A ferromagnet with one antiferromagnetic bond on a Möbius ladder of four rungs

For spins ½, Dᵢⱼ = 1/4 − Sᵢ·Sⱼ projects a pair on its singlet. Up to which K is the polarized state, of energy 0, a ground state?
  (a) H = 3D₁₂ + D₁₅ + 3D₁₈ + 3D₂₃ + D₂₆ + D₃₇ + 3D₄₅ + D₄₈ + 3D₅₆ + 3D₆₇ + 3D₇₈ − K·D₃₄
  (b) H = D₁₂ + D₁₅ + D₁₈ + D₂₃ + D₃₄ + D₃₇ + D₄₅ + D₄₈ + D₅₆ + D₆₇ + D₇₈ − K·D₂₆
  (c) H = D₁₂ + 3D₁₅ + D₁₈ + D₂₃ + 3D₂₆ + D₃₄ + 3D₃₇ + 3D₄₈ + D₅₆ + D₆₇ + D₇₈ − K·D₄₅

Bounds are rounded outwards (lower ones down, upper ones up).

(a) By the octopus inequality of Caputo, Liggett and Richthammer, a star of positive couplings obeys Σᵢ JᵢDₖᵢ ≥ Σ JᵢJⱼDᵢⱼ/ΣJ, summed over the pairs of its ends, just as a star of conductances equals a mesh. Remove sites 1, 6, 2, 7, 5 and 8 in turn:
  3D₁₂ + D₁₅ + 3D₁₈ ≥ (3/7)D₂₅ + (9/7)D₂₈ + (3/7)D₅₈
  D₂₆ + 3D₅₆ + 3D₆₇ ≥ (3/7)D₂₅ + (3/7)D₂₇ + (9/7)D₅₇, making (6/7)D₂₅
  3D₂₃ + (6/7)D₂₅ + (3/7)D₂₇ + (9/7)D₂₈ ≥ (6/13)D₃₅ + (3/13)D₃₇ + (9/13)D₃₈ + (6/91)D₅₇ + (18/91)D₅₈ + (9/91)D₇₈, making (16/13)D₃₇, (123/91)D₅₇, (57/91)D₅₈ and (282/91)D₇₈
  (16/13)D₃₇ + (123/91)D₅₇ + (282/91)D₇₈ ≥ (1968/6721)D₃₅ + (96/143)D₃₈ + (738/1001)D₅₈, making (390/517)D₃₅, (15/11)D₃₈ and (15/11)D₅₈
  (390/517)D₃₅ + 3D₄₅ + (15/11)D₅₈ ≥ (65/147)D₃₄ + (325/1617)D₃₈ + (235/294)D₄₈, making (230/147)D₃₈ and (529/294)D₄₈
  (230/147)D₃₈ + (529/294)D₄₈ ≥ (5290/6321)D₃₄, making (55/43)D₃₄
So H ≥ (55/43 − K)D₃₄, whatever the number of flipped spins.

One flipped spin with amplitudes cᵢ has 2⟨ψ|Dᵢⱼ|ψ⟩ = (cᵢ − cⱼ)². Take the network's voltages, in reverse order: c₃ = 129, c₄ = 0,
  c₈ = (23c₄ + 20c₃)/43 = 60
  c₅ = (517c₄ + 235c₈ + 130c₃)/882 = 35
  c₇ = (112c₃ + 282c₈ + 123c₅)/517 = 69
  c₂ = (7c₃ + 2c₅ + 3c₈ + c₇)/13 = 94
  c₆ = (c₂ + 3c₅ + 3c₇)/7 = 58
  c₁ = (3c₂ + c₅ + 3c₈)/7 = 71
Then 2⟨ψ|H|ψ⟩ = 3·23² + 36² + 3·11² + 3·35² + 36² + 60² + 3·35² + 60² + 3·23² + 3·11² + 3·9² − 129²K = 21285 − 16641K. The threshold is exactly K = 55/43 ≈ 1.2791.

Subtracting the mean of c leaves this unchanged, and makes the squared norm 43468 − 516²/8 = 10186. At K = 2, then, the ground-state energy is at least 55/43 − 2 = −31/43 ≥ −0.7210 and at most (21285 − 33282)/(2·10186) ≤ −0.5888. Numerically (uncertified) it is −0.608.

(b) Remove sites 1, 3, 4, 8, 5 and 7 in turn:
  D₁₂ + D₁₅ + D₁₈ ≥ (1/3)D₂₅ + (1/3)D₂₈ + (1/3)D₅₈
  D₂₃ + D₃₄ + D₃₇ ≥ (1/3)D₂₄ + (1/3)D₂₇ + (1/3)D₄₇
  (1/3)D₂₄ + D₄₅ + (1/3)D₄₇ + D₄₈ ≥ (1/8)D₂₅ + (1/24)D₂₇ + (1/8)D₂₈ + (1/8)D₅₇ + (3/8)D₅₈ + (1/8)D₇₈, making (11/24)D₂₅, (3/8)D₂₇, (11/24)D₂₈, (17/24)D₅₈ and (9/8)D₇₈
  (11/24)D₂₈ + (17/24)D₅₈ + (9/8)D₇₈ ≥ (17/120)D₂₅ + (9/40)D₂₇ + (153/440)D₅₇, making (3/5)D₂₅, (3/5)D₂₇ and (26/55)D₅₇
  (3/5)D₂₅ + D₅₆ + (26/55)D₅₇ ≥ (11/38)D₂₆ + (13/95)D₂₇ + (13/57)D₆₇, making (14/19)D₂₇ and (70/57)D₆₇
  (14/19)D₂₇ + (70/57)D₆₇ ≥ (35/76)D₂₆, making (3/4)D₂₆
So H ≥ (3/4 − K)D₂₆.

The voltages are c₂ = 8, c₆ = 0,
  c₇ = (5c₆ + 3c₂)/8 = 3
  c₅ = (55c₆ + 33c₂ + 26c₇)/114 = 3
  c₈ = (27c₇ + 11c₂ + 17c₅)/55 = 4
  c₄ = (3c₅ + 3c₈ + c₂ + c₇)/8 = 4
  c₃ = (c₂ + c₄ + c₇)/3 = 5
  c₁ = (c₂ + c₅ + c₈)/3 = 5
Then 2⟨ψ|H|ψ⟩ = 3² + 2² + 1² + 3² + 1² + 2² + 1² + 3² + 3² + 1² − 8²K = 48 − 64K. The threshold is exactly K = 3/4 = 0.75.

The squared norm becomes 164 − 32²/8 = 36. At K = 1, then, the ground-state energy is at least 3/4 − 1 = −1/4 = −0.25 and at most (48 − 64)/(2·36) = −2/9 ≤ −0.2222. Numerically it is −0.225.

(c) Remove sites 1, 3, 6, 2, 7 and 8 in turn:
  D₁₂ + 3D₁₅ + D₁₈ ≥ (3/5)D₂₅ + (1/5)D₂₈ + (3/5)D₅₈
  D₂₃ + D₃₄ + 3D₃₇ ≥ (1/5)D₂₄ + (3/5)D₂₇ + (3/5)D₄₇
  3D₂₆ + D₅₆ + D₆₇ ≥ (3/5)D₂₅ + (3/5)D₂₇ + (1/5)D₅₇, making (6/5)D₂₅ and (6/5)D₂₇
  (1/5)D₂₄ + (6/5)D₂₅ + (6/5)D₂₇ + (1/5)D₂₈ ≥ (3/35)D₄₅ + (3/35)D₄₇ + (1/70)D₄₈ + (18/35)D₅₇ + (3/35)D₅₈ + (3/35)D₇₈, making (24/35)D₄₇, (211/70)D₄₈, (5/7)D₅₇, (24/35)D₅₈ and (38/35)D₇₈
  (24/35)D₄₇ + (5/7)D₅₇ + (38/35)D₇₈ ≥ (40/203)D₄₅ + (304/1015)D₄₈ + (190/609)D₅₈, making (41/145)D₄₅, (961/290)D₄₈ and (434/435)D₅₈
  (961/290)D₄₈ + (434/435)D₅₈ ≥ (13454/17545)D₄₅, making (127/121)D₄₅
So H ≥ (127/121 − K)D₄₅.

The voltages are c₄ = 121, c₅ = 0,
  c₈ = (93c₄ + 28c₅)/121 = 93
  c₇ = (38c₈ + 24c₄ + 25c₅)/87 = 74
  c₂ = (6c₅ + c₈ + c₄ + 6c₇)/14 = 47
  c₆ = (3c₂ + c₅ + c₇)/5 = 43
  c₃ = (c₂ + c₄ + 3c₇)/5 = 78
  c₁ = (c₂ + 3c₅ + c₈)/5 = 28
Then 2⟨ψ|H|ψ⟩ = 19² + 3·28² + 65² + 31² + 3·4² + 43² + 3·4² + 3·28² + 43² + 31² + 19² − 121²K = 15367 − 14641K. The threshold is exactly K = 127/121 ≈ 1.0496.

The squared norm becomes 39692 − 484²/8 = 10410. At K = 2, then, the ground-state energy is at least 127/121 − 2 = −115/121 ≥ −0.9505 and at most (15367 − 29282)/(2·10410) = −2783/4164 ≤ −0.6683. Numerically it is −0.726.